Raising a lower bound with T1 and T2 operators, a few at a time: the π electrons of thiazole with its C2–H7 bond stretched to 1.45 Å

Thiazole (C₃H₃NS, SMILES c1cscn1, with its heavy atoms numbered from the left), with its C2–H7 bond stretched from 1.07 to 1.45 Å. Bond lengths in Å: C1–C2 1.36; C4–N 1.28. We keep 6 electrons in 5 localized RHF/6-31G orbitals, and freeze the other 38. Filled in the mean field: 1 = π(C4–N), 2 = p(S), 3 = π(C1–C2). Empty: 4 = π*(C4–N), 5 = π*(C1–C2).

Let a_p and b_p remove an up and a down electron from orbital p, and E_pq = a_p†a_q + b_p†b_q. Then H = Σ h_pq E_pq + ½ Σ (pq|rs) (E_pq E_rs − δ_qr E_ps) is defined by these rounded integrals, with h_pq = h_qp and (pq|rs) = (qp|rs) = (rs|pq). Any others are set to zero. That can drop small repulsion integrals. With that and the rounding, this H is only a model of the active space. Energies are in millihartree.
h11 = −1949, h22 = −1805, h33 = −1835, h44 = −1586, h55 = −1526, h12 = −44, h13 = −78, h14 = 33, h15 = 10, h23 = −50, h24 = −41, h25 = 22, h34 = 12, h35 = −4, h45 = 28
(11|11) = 480, (11|22) = 240, (11|33) = 265, (11|44) = 464, (11|55) = 278, (22|22) = 427, (22|33) = 243, (22|44) = 272, (22|55) = 255, (33|33) = 434, (33|44) = 260, (33|55) = 437, (44|44) = 478, (44|55) = 273, (55|55) = 460
(12|12) = 12, (13|13) = 17, (14|14) = 135, (15|15) = 26, (23|23) = 12, (24|24) = 35, (25|25) = 25, (34|34) = 24, (35|35) = 124, (45|45) = 26
(11|12) = 2, (11|13) = 9, (11|14) = −46, (11|15) = −55, (11|23) = −20, (11|24) = 61, (11|25) = −2, (11|34) = −44, (11|35) = 32, (11|45) = 41, (22|12) = 9, (22|13) = −13, (22|14) = 30, (22|23) = 10, (22|24) = −51, (22|25) = 44, (22|34) = −4, (22|35) = −29, (22|45) = −28, (33|12) = −14, (33|13) = 15, (33|14) = −19, (33|15) = 39, (33|23) = 12, (33|24) = 7, (33|25) = −48, (33|34) = 45, (33|35) = −2, (33|45) = 4, (44|12) = 11, (44|13) = −3, (44|14) = −12, (44|15) = −53, (44|23) = −18, (44|24) = 55, (44|25) = 6, (44|34) = −48, (44|35) = 20, (44|45) = 29, (55|12) = −18, (55|13) = 19, (55|14) = −33, (55|15) = 38, (55|23) = 10, (55|24) = 4, (55|25) = −47, (55|34) = 44, (55|35) = 5, (55|45) = 10
(12|13) = −10, (12|14) = 36, (12|15) = −2, (12|23) = −2, (12|24) = 4, (12|25) = 4, (12|34) = −8, (12|35) = −3, (12|45) = −9, (13|14) = −33, (13|15) = 2, (13|23) = −6, (13|25) = −4, (13|34) = 5, (13|35) = 31, (13|45) = 16, (14|15) = 16, (14|24) = −2, (14|25) = 5, (14|34) = −10, (14|35) = −9, (14|45) = −41, (15|23) = 5, (15|24) = −13, (15|25) = −11, (15|34) = 20, (15|45) = −11, (23|24) = −7, (23|25) = −3, (23|34) = 8, (23|35) = −32, (23|45) = −10, (24|25) = −15, (24|34) = −13, (24|35) = 8, (24|45) = 13, (25|34) = −12, (25|45) = −5, (34|35) = −7, (34|45) = −3, (35|45) = 36

E₀ is the lowest energy of this finite-basis H for 6 electrons with total spin 0. ⟨H⟩ is linear in the moments γ_pq = ⟨E_pq⟩ and Γ(pq|rs) = ⟨E_pq E_rs⟩ − δ_qr γ_ps, the spin-free one- and two-electron reduced density matrices (RDMs). As H is real, we can take the state to be real, with γ_pq = γ_qp and Γ(pq|rs) = Γ(rs|pq) = Γ(qp|sr). Minimizing ⟨H⟩ over all values of the moments that meet a chosen set of necessary conditions is a semidefinite program, and gives a lower bound (the variational 2-RDM method, or bootstrap).

Our operators are the excitations E_pq, the triplet excitations M_pq = √6 b_p†a_q, the singlet pairs S_pq = b_q a_p + b_p a_q, the triplet pairs T_pq = √6 a_q a_p, the hole pairs S† and T†, and c_p = √2 a_p and c†. The square roots only clear fractions. Averaging a state over all directions of its spin leaves γ and Γ unchanged, so we always do so, for trial states too. Then γ and Γ determine the averages of our operators' products, through ⟨a_p†a_q⟩ = γ_pq/2, ⟨a_p†b_r†b_s a_q⟩ = [2Γ(pq|rs) + Γ(ps|rq)]/6 and ⟨a_p†a_r†a_s a_q⟩ = [Γ(pq|rs) − Γ(ps|rq)]/6, and the same with a and b exchanged.

The N-representability conditions that we impose are:
- Sum rules, two for the number of electrons and one for the total spin: Σ γ_pp = 6, Σ_r Γ(pq|rr) = 5γ_pq and Σ_r Γ(pr|rq) = −γ_pq.
- The square O†O has ⟨O†O⟩ ≥ 0 for every real combination O of the operators in a chosen basis, so that their moment matrix ⟨A†B⟩ is positive semidefinite. It has a block for each type of operator, and the constant 1 counts as type E. Complete blocks give the P (S, T), Q (S†, T†) and G (E, M) conditions.

For a cubic operator O, the three-body terms cancel in the anticommutator {O†, O} = O†O + OO†, which we take as its square. So ⟨{O†, O}⟩ ≥ 0 is one more condition on the same moments (Erdahl). Cubic operators in the basis get blocks of their own, with entries ⟨{A†, B}⟩. The blocks Ec and Ma hold the products E_pq c_r (spin 1/2) and M_pq a_r (spin 3/2), and if complete they give the T2 condition. Sc and Ta hold S_pq c_r (spin 1/2) and T_pq a_r (spin 3/2), and give T1. Not all are independent, as S_pq c_r + S_qr c_p + S_rp c_q = 0. As in the T2′ condition, block Ec can also take linear operators L′ and L″, through ⟨(O + L′)†(O + L′) + (O + L″)(O + L″)†⟩ ≥ 0.

This H is small enough to diagonalize, so we do that first. To make a trial state, we take the main kets of the exact lowest state, and optimize and round their amplitudes. This trial state, which we don't normalize, gives an upper bound. In its kets, pq creates the singlet pair a_p†b_q† + a_q†b_p†, and pp creates a_p†b_p†.
ψ = 1000|11 22 33⟩ − 180|11 22 55⟩ − 179|22 33 44⟩ − 50|15 22 34⟩ − 37|13 22 44⟩ + 35|22 44 55⟩ + 33|11 22 45⟩ − 31|11 33 44⟩ − 23|11 22 44⟩ − 21|11 33 55⟩ + 19|15 24 33⟩ + 18|11 33 45⟩ − 13|14 22 35⟩ − 12|11 23 44⟩ − 12|22 33 55⟩ + 11|11 25 34⟩ − 10|11 23 55⟩ − 10|11 24 35⟩ + 10|14 22 33⟩ − 9|12 33 55⟩ − 9|13 22 55⟩ − 8|22 33 45⟩ − 7|11 24 33⟩ + 7|11 25 33⟩ + 7|15 22 44⟩ − 6|12 33 44⟩ + 5|11 44 55⟩ − 5|15 22 33⟩ − 5|22 34 55⟩ + 5|33 44 55⟩ + 4|11 24 55⟩ + 4|12 44 55⟩ + 4|23 44 55⟩ − 3|14 22 55⟩ − 3|15 33 44⟩ − 3|25 33 44⟩ + 2|11 25 44⟩ + 2|11 35 44⟩
Its energy is U ≈ −6984.818, and its correlation energy, counted from its first ket, is 58. The orbitals hold 1.93, 1.99, 1.92, 0.08 and 0.08 electrons. By the gap we mean U minus the lower bound, and by a gain or loss a rise or fall of the lower bound. We also use E₀ to judge our progress and decide when to stop.

We start with every linear and quadratic operator in the basis. The bound is then −6988.19.

At each step we look for single operators or small groups that would rule out the current minimizer, and shortlist them, mainly by cheap estimates that use ψ. We try each candidate by solving again, and keep the one that raises the bound most per operator. Those that we show or work through are picked afterwards: the winner, and a sample that favours large gains and violations. Choices are made before rounding, and ties or very near ties are broken arbitrarily. Gains, losses and computed bounds follow from the rounded gaps, so a very small gain or loss shows as zero. Moments, matrix entries, weights and other diagnostics are each rounded from unrounded values, so they can disagree in the last digits, or show as zero when small. Numbers are computed in floating point unless they are called proved. Proved bounds are rounded outwards, and the windows between them come from the printed numbers, as do percentages. By the minimizer we mean the optimal moments, taken near their analytic centre if they aren't unique.

The dual solution is a certificate: it writes ⟨H⟩ as the bound plus nonnegative terms, such as weighted squares. A term's slack is its value in ψ, so the slacks add up to the gap and show where the bound, or ψ, falls short. In a tight certificate, an operator's square can therefore have a large weight only if the operator nearly annihilates ψ. A certificate's split into squares isn't unique, so squares that we quote in different places can come from different splits.

Step 1. The gap is 3.37. We try 24 candidates, and show 5.
Terms with most slack, taking at most one from each block: the square of S15† + 0.83 S35† + 0.75 S34† + 0.68 S14† + … with weight 30 has 0.5; the square of E33 + 0.94 E55 − 0.92 E11 − 0.88 E44 + … with weight 37 has 0.5; the square of T14† + 0.78 T35† − 0.19 T23† − 0.18 T25† + … with weight 23 has 0.35.
The off-diagonal moments that lower the minimizer's energy most, relative to ψ, are Γ(35|35) = −0.363 (−0.344 in ψ; coefficient 124 in ⟨H⟩, counting every term with this moment), Γ(14|14) = −0.358 (−0.342 in ψ; coefficient 135 in ⟨H⟩) and Γ(11|34) = 0.011 (0.001 in ψ; coefficient −88 in ⟨H⟩).
Gains from some candidates: M11a4 and M31a5 → 0.11; M41a4, M43a5 and M53a4 → 0.14; S15c4, S44c3 and S55c3 → 0.20; S34c5, S44c1 and S55c1 → 0.17; S44c3, S45c1 and S55c3 → 0.07.
A larger group can help where its members can't. So when progress is slow, we may also add many of a block's operators at once, and repeatedly drop those that the certificate needs least. Of the groups along the way that are small enough for one step (never over 14) and keep over 15% of the gain that the pruning starts with, we take the one that gains most per operator. Blocks that are hardly violated or lack fewer than four operators are left out. A dash means that the operators added gain too little to be worth pruning, or that pruning left no such group. In block Ec the pruning starts from only 64 of the missing operators.
block | lowest eigenvalue if complete | missing operators | gain from all | group left by pruning | its gain | per operator
Ec | −0.043 | 135 | 3.30 | – | – | –
Ma | −0.037 | 50 | 3.05 | M11a3, M11a4, M12a3, M13a5, M31a3, M31a5, M41a3, M43a5, M51a4, M53a4 | 0.94 | 0.094
Sc | −0.043 | 50 | 2.91 | S11c3, S15c4, S22c1, S33c2, S35c4, S44c1, S44c2, S44c3, S45c1, S55c1, S55c2, S55c3 | 0.93 | 0.078
We keep M11a3, M11a4, M12a3, M13a5, M31a3, M31a5, M41a3, M43a5, M51a4 and M53a4.

In tables, O combines the new operators, and perhaps some already in the basis, so that its square has a negative average at the minimizer.

Steps 2 to 14, showing only what we keep:
step | gap | add | O | ⟨{O†, O}⟩ | in ψ | gain
2 | 2.430 | M33a4, M33a5, M53a5 | M13a5 + 0.5 M11a3 − 0.5 M33a5 + 0.4 M11a4 − 0.4 M53a5 + 0.2 M33a4 | −0.0054 | 0.0054 | 0.298
3 | 2.132 | M31a2 | M11a3 − M53a5 − 0.7 M51a4 + 0.4 M33a4 − 0.3 M31a2 + 0.17 M53a4 | −0.0031 | 0.016 | 0.122
4 | 2.010 | M41a4 | M41a4 + 0.8 M31a3 − 0.7 M51a4 + 0.4 M11a3 + 0.4 M43a5 − 0.2 M31a2 | −0.0058 | 0.0071 | 0.121
5 | 1.889 | M21a5 | M11a4 − 0.26 M31a5 + 0.2 M33a5 + 0.1 M21a5 + 0.04 M41a3 | −0.0015 | 0.0026 | 0.143
6 | 1.746 | M23a5 | M31a3 + 0.7 M43a5 + 0.4 M23a5 + 0.3 M53a4 + 0.3 M53a5 − 0.2 M12a3 | −0.0028 | 0.013 | 0.133
7 | 1.613 | M13a4 | M13a5 + 0.3 M11a4 − 0.15 M13a4 + 0.1 M11a3 + 0.05 M12a3 | −0.00073 | 0.0022 | 0.090
8 | 1.523 | M21a3 | (no short one found with round coefficients and a sizeable violation) | – | – | 0.074
9 | 1.449 | M51a3 | M33a5 + 0.63 M11a4 − 0.23 M13a4 + 0.1 M21a5 − 0.05 M51a3 + 0.03 M41a3 | −0.00069 | 0.0035 | 0.073
10 | 1.376 | M51a2 | (no short one found with round coefficients and a sizeable violation) | – | – | 0.072
11 | 1.304 | M34a5 | M51a4 − 0.9 M41a4 + 0.2 M31a2 − 0.2 M31a3 − 0.2 M43a5 − 0.04 M34a5 | −0.00055 | 0.0064 | 0.071
12 | 1.233 | M21a4 | (no short one found with round coefficients and a sizeable violation) | – | – | 0.069
13 | 1.164 | M41a5 | (no short one found with round coefficients and a sizeable violation) | – | – | 0.058
14 | 1.106 | M24a5 | (no short one found with round coefficients and a sizeable violation) | – | – | 0.070

Step 15. The gap is 1.036. We try 30 candidates, and show 2.
Terms with most slack: the square of E35 − 0.78 E34 + 0.76 E24 + 0.72 E11 + … with weight 29 has 0.19; the square of M31a3 + 0.91 M43a5 − 0.8 M51a4 + 0.8 M11a3 + … with weight 27 has 0.12.
Off the diagonal, the energy is lowered most by Γ(11|34) = 0.010 (0.001 in ψ; coefficient −88 in ⟨H⟩), Γ(22|24) = −0.010 (−0.015 in ψ; coefficient −102 in ⟨H⟩) and Γ(35|35) = −0.3468 (−0.3436 in ψ; coefficient 124 in ⟨H⟩).
add | O | ⟨{O†, O}⟩ | in ψ | gain
M11a5, M32a5, M54a5 | M54a5 − 0.22 M31a5 + 0.13 M32a5 + 0.1 M21a5 + 0.03 M11a5 + 0.02 M51a2 | −0.00075 | 0.0029 | 0.132
M31a4 | (no short one found with round coefficients and a sizeable violation) | – | – | 0.076
We keep M31a4, which takes two electrons from π(C4–N) and π*(C4–N) and puts one into π(C1–C2). Since M31a4 puts an electron into the nearly full π(C1–C2), and its adjoint puts an electron into the nearly full π(C4–N), both nearly annihilate ψ, and its square averages to only 0.015 there. The new certificate has M31a4 in the square of M31a4 − 0.84 M11a3 − 0.82 M11a4 − 0.7 M13a5 + …, with weight 14, and its cross terms with M31a4 supply −71 of the coefficient −156 of γ13 in ⟨H⟩.

Step 16. The gap is 0.960. We try 29 candidates, and show 1.
Slack in each block or other part of the certificate, leaving out any that rounds to zero: E 0.33, M 0.14, S 0.05, S† 0.14, T† 0.03, Ma 0.27.
add | O | ⟨{O†, O}⟩ | in ψ | gain
M41a2 | (no short one found with round coefficients and a sizeable violation) | – | – | 0.085
We keep M41a2, which takes two electrons from π(C4–N) and p(S) and puts one into π*(C4–N).

Step 17. The gap is 0.875. We try 28 candidates, and show 1.
add | O | ⟨{O†, O}⟩ | in ψ | gain
M14a5 | (no short one found with round coefficients and a sizeable violation) | – | – | 0.071
We keep M14a5, which takes two electrons from π*(C4–N) and π*(C1–C2) and puts one into π(C4–N).

Step 18. The gap is 0.804. We try 27 candidates, and show 1.
add | O | ⟨{O†, O}⟩ | in ψ | gain
M42a3 | (no short one found with round coefficients and a sizeable violation) | – | – | 0.047
We keep M42a3, which takes two electrons from p(S) and π(C1–C2) and puts one into π*(C4–N).

Step 19. The gap is 0.757. We try 26 candidates, and show 2.
Terms with most slack: the square of E35 + 0.49 E24 + 0.38 E11 − 0.68 + … with weight 80 has 0.12; the square of M14 + 0.79 M35 − 0.58 M25 + 0.44 M15 + … with weight 15 has 0.09.
Off the diagonal, the energy is lowered most by Γ(11|34) = 0.008 (0.001 in ψ; coefficient −88 in ⟨H⟩), Γ(15|34) = −0.178 (−0.166 in ψ; coefficient 40 in ⟨H⟩), Γ(22|24) = −0.011 (−0.015 in ψ; coefficient −102 in ⟨H⟩) and Γ(35|35) = −0.3465 (−0.3436 in ψ; coefficient 124 in ⟨H⟩).
add | O | ⟨{O†, O}⟩ | in ψ | gain
M22a5 | (no short one found with round coefficients and a sizeable violation) | – | – | 0.045
M44a5 | M44a5 − 0.4 M23a5 + 0.2 M13a4 − 0.1 M21a5 + 0.03 M42a3 + 0.02 M41a2 | −0.00082 | 0.0034 | 0.034
We keep M22a5, which takes two electrons from p(S) and π*(C1–C2) and puts one into p(S). The new certificate has M22a5 in the square of M33a5 + 0.84 M31a4 − 0.6 M43a5 + 0.53 M22a5 − 0.37 M21a4 + …, with weight 25, and its cross terms with M22a5 supply −10 of the coefficient −18 of Γ(12|45) in ⟨H⟩.

Step 20. The gap is 0.712. We try 25 candidates.
Slack by part: E 0.26, M 0.10, S 0.04, S† 0.11, T† 0.02, Ma 0.18.
As a check, we then solve for each operator not yet in block Ma, with these gains: M11a2 → 0.011; M11a5 → 0.048; M12a4 → 0.015; M12a5 → 0.029; M21a2 → 0.007; M22a3 → 0.022; M22a4 → 0.026; M23a4 → 0.025; M32a3 → 0.024; M32a4 → 0.010; M32a5 → 0.025; M42a4 → 0.032; M42a5 → 0.014; M43a4 → 0.022; M44a5 → 0.048; M51a5 → 0.007; M52a3 → 0.023; M52a4 → 0.014; M52a5 → 0.022; M54a5 → 0.026.
The best of these is also the best of our candidates. We keep M11a5, which takes two electrons from π(C4–N) and π*(C1–C2) and puts one into π(C4–N).

Step 21. The gap is 0.664. We try 23 candidates, and show 1.
add | O | ⟨{O†, O}⟩ | in ψ | gain
M32a5 | (no short one found with round coefficients and a sizeable violation) | – | – | 0.050
We keep M32a5, which takes two electrons from p(S) and π*(C1–C2) and puts one into π(C1–C2).

Step 22. The gap is 0.614. We try 20 candidates, and show 1.
add | O | ⟨{O†, O}⟩ | in ψ | gain
M52a3 | (no short one found with round coefficients and a sizeable violation) | – | – | 0.038
We keep M52a3, which takes two electrons from p(S) and π(C1–C2) and puts one into π*(C1–C2). To see why M32a5 and M52a3 go together, note that M32a5|11 22 55⟩ = −M52a3|11 22 33⟩. These kets have amplitudes −180 and 1000 in ψ, so they cancel in M32a5 − 0.18 M52a3. Its square averages to 0.031 in ψ, against 0.22 for M32a5 alone.

Step 23. The gap is 0.576. We try 22 candidates, and show 1.
add | O | ⟨{O†, O}⟩ | in ψ | gain
M23a4 | (no short one found with round coefficients and a sizeable violation) | – | – | 0.040
We keep M23a4, which takes two electrons from π(C1–C2) and π*(C4–N) and puts one into p(S).

Step 24. The gap is 0.536. We try 17 candidates, and show 1.
Terms with most slack: the square of E35 + 0.66 E24 − 0.45 E14 − 0.82 + … with weight 66 has 0.09; the square of M43a5 − 0.77 M33a5 + 0.71 M11a3 + 0.66 M21a4 + … with weight 22 has 0.07; the square of M14 − 0.92 M25 + 0.69 M35 + 0.36 M15 + … with weight 11 has 0.05.
add | O | ⟨{O†, O}⟩ | in ψ | gain
M12a4 | (no short one found with round coefficients and a sizeable violation) | – | – | 0.039
We keep M12a4, which takes two electrons from p(S) and π*(C4–N) and puts one into π(C4–N). Note that M12a4|22 33 44⟩ = M41a2|11 22 33⟩. These kets have amplitudes −179 and 1000 in ψ, so they cancel in M12a4 + 0.18 M41a2. Its square averages to 0.028 in ψ, against 0.21 for M12a4 alone. The new certificate has M12a4 in the square of M11a5 + 0.63 M12a4 − 0.59 M31a4 + 0.54 M33a5 + …, with weight 25.

Step 25. The gap is 0.497. We try 16 candidates, and show 1.
Slack by part: E 0.17, M 0.02, S 0.04, S† 0.08, T† 0.01, Ma 0.18.
add | O | ⟨{O†, O}⟩ | in ψ | gain
M22a4 | (no short one found with round coefficients and a sizeable violation) | – | – | 0.029
We keep M22a4, which takes two electrons from p(S) and π*(C4–N) and puts one into p(S).

Steps 26 to 30, showing only what we keep:
step | gap | add | O | ⟨{O†, O}⟩ | in ψ | gain
26 | 0.468 | M11a2, M52a5 | (no short one found with round coefficients and a sizeable violation) | – | – | 0.051
27 | 0.417 | M12a5 | (no short one found with round coefficients and a sizeable violation) | – | – | 0.023
28 | 0.394 | M42a5 | (no short one found with round coefficients and a sizeable violation) | – | – | 0.015
29 | 0.379 | M32a3 | (no short one found with round coefficients and a sizeable violation) | – | – | 0.014
30 | 0.365 | M52a4 | (no short one found with round coefficients and a sizeable violation) | – | – | 0.014

Step 31. The gap is 0.351. We try 6 candidates, and show 4.
Slack by part: E 0.111, S 0.041, S† 0.049, T† 0.008, Ma 0.142.
Gains from some candidates: M21a2 → 0.009; M32a4 → 0.009; M43a4 → 0.007; M51a5 → 0.009.
We again add many operators at once and prune them. In block Ec the pruning starts from only 64 of the missing operators.
block | lowest eigenvalue if complete | missing operators | gain from all | group left by pruning | its gain | per operator
Ec | −0.0027 | 135 | 0.284 | – | – | –
Ma | −0.00073 | 8 | 0.029 | M22a3, M51a5 | 0.021 | 0.011
Sc | −0.0017 | 50 | 0.066 | – | – | –
We keep M22a3 and M51a5.

Step 32, showing only what we keep:
step | gap | add | O | ⟨{O†, O}⟩ | in ψ | gain
32 | 0.330 | M32a4 | (no short one found with round coefficients and a sizeable violation) | – | – | 0.008

At steps 2 and 32 we also tried adding many operators at once and pruning them, but got no better small group. With 45 operators added, the bound is −6985.140 and the gap is 0.322. We stop here, because we find no single operator or small group that rules out the minimizer. Adding many operators at once and pruning them gives no useful small group either.

Gains from completing one block: Ec → 0.256; Ma → 0.000; Sc → 0.073; Ta → 0.000.
Completing every cubic block would leave a gap of 0.066.

To see which of the first 18 choices still matter, we take each out of the final basis in turn:
operators | gain when added | loss if removed now
M11a3, M11a4, M12a3, M13a5, M31a3, M31a5, M41a3, M43a5, M51a4, M53a4 | 0.94 | 1.047
M33a4, M33a5, M53a5 | 0.298 | 0.187
M31a2 | 0.122 | 0.023
M41a4 | 0.121 | 0.010
M21a5 | 0.143 | 0.036
M23a5 | 0.133 | 0.051
M13a4 | 0.090 | 0.024
M21a3 | 0.074 | 0.044
M51a3 | 0.073 | 0.039
M51a2 | 0.072 | 0.048
M34a5 | 0.071 | 0.043
M21a4 | 0.069 | 0.035
M41a5 | 0.058 | 0.048
M24a5 | 0.070 | 0.041
M31a4 | 0.076 | 0.036
M41a2 | 0.085 | 0.061
M14a5 | 0.071 | 0.068
M42a3 | 0.047 | 0.037

Call an orbital full if it holds over 1.5 electrons in ψ, empty if under 0.5, and otherwise half-full. This is what the bound loses when a whole class of operators is taken out of the basis, leaving aside the constant and any linear operators:
block | takes electrons from | puts them into | operators | loss
Ma | full, full | full | 8 | 0.259
Ma | empty, full | full | 18 | 1.397
Ma | empty, empty | full | 3 | 0.156
Ma | full, full | empty | 6 | 0.283
Ma | empty, full | empty | 10 | 0.927

The sum-of-squares certificate for the conditions that we chose, rounded to rational numbers and verified in exact arithmetic, proves E₀ ≥ −6985.141. These are some of its main squares:
weight | operator | slack
65 | M11a5 + 0.56 M22a5 + 0.39 M33a5 + 0.31 M33a4 + … | 0.011
53 | M11a4 + 0.63 M33a5 − 0.44 M43a5 + 0.4 M22a4 + … | 0.040
38 | M31a3 + 0.45 M11a3 − 0.39 M22a4 − 0.32 M43a5 + … | 0.024
31 | M31a4 − 0.58 M11a3 + 0.51 M22a5 − 0.37 M43a5 + … | 0.013
27 | M33a4 + 0.4 M22a4 − 0.34 M13a5 + 0.34 M21a4 + … | 0.010
22 | M13a5 + 0.66 M11a3 + 0.36 M43a5 − 0.32 M53a5 + … | 0.008
Since M13a5 puts an electron into the nearly full π(C4–N), and its adjoint puts an electron into the nearly full π(C1–C2), both nearly annihilate ψ, and its square averages to only 0.012 there.

With the trial state, we have proved −6985.141 ≤ E₀ ≤ −6984.818, a window of 0.323, or 0.56% of ψ's correlation energy. Our earlier diagonalization gave E₀ ≈ −6984.878, so the lower bound is off by 0.263 and the upper by 0.060.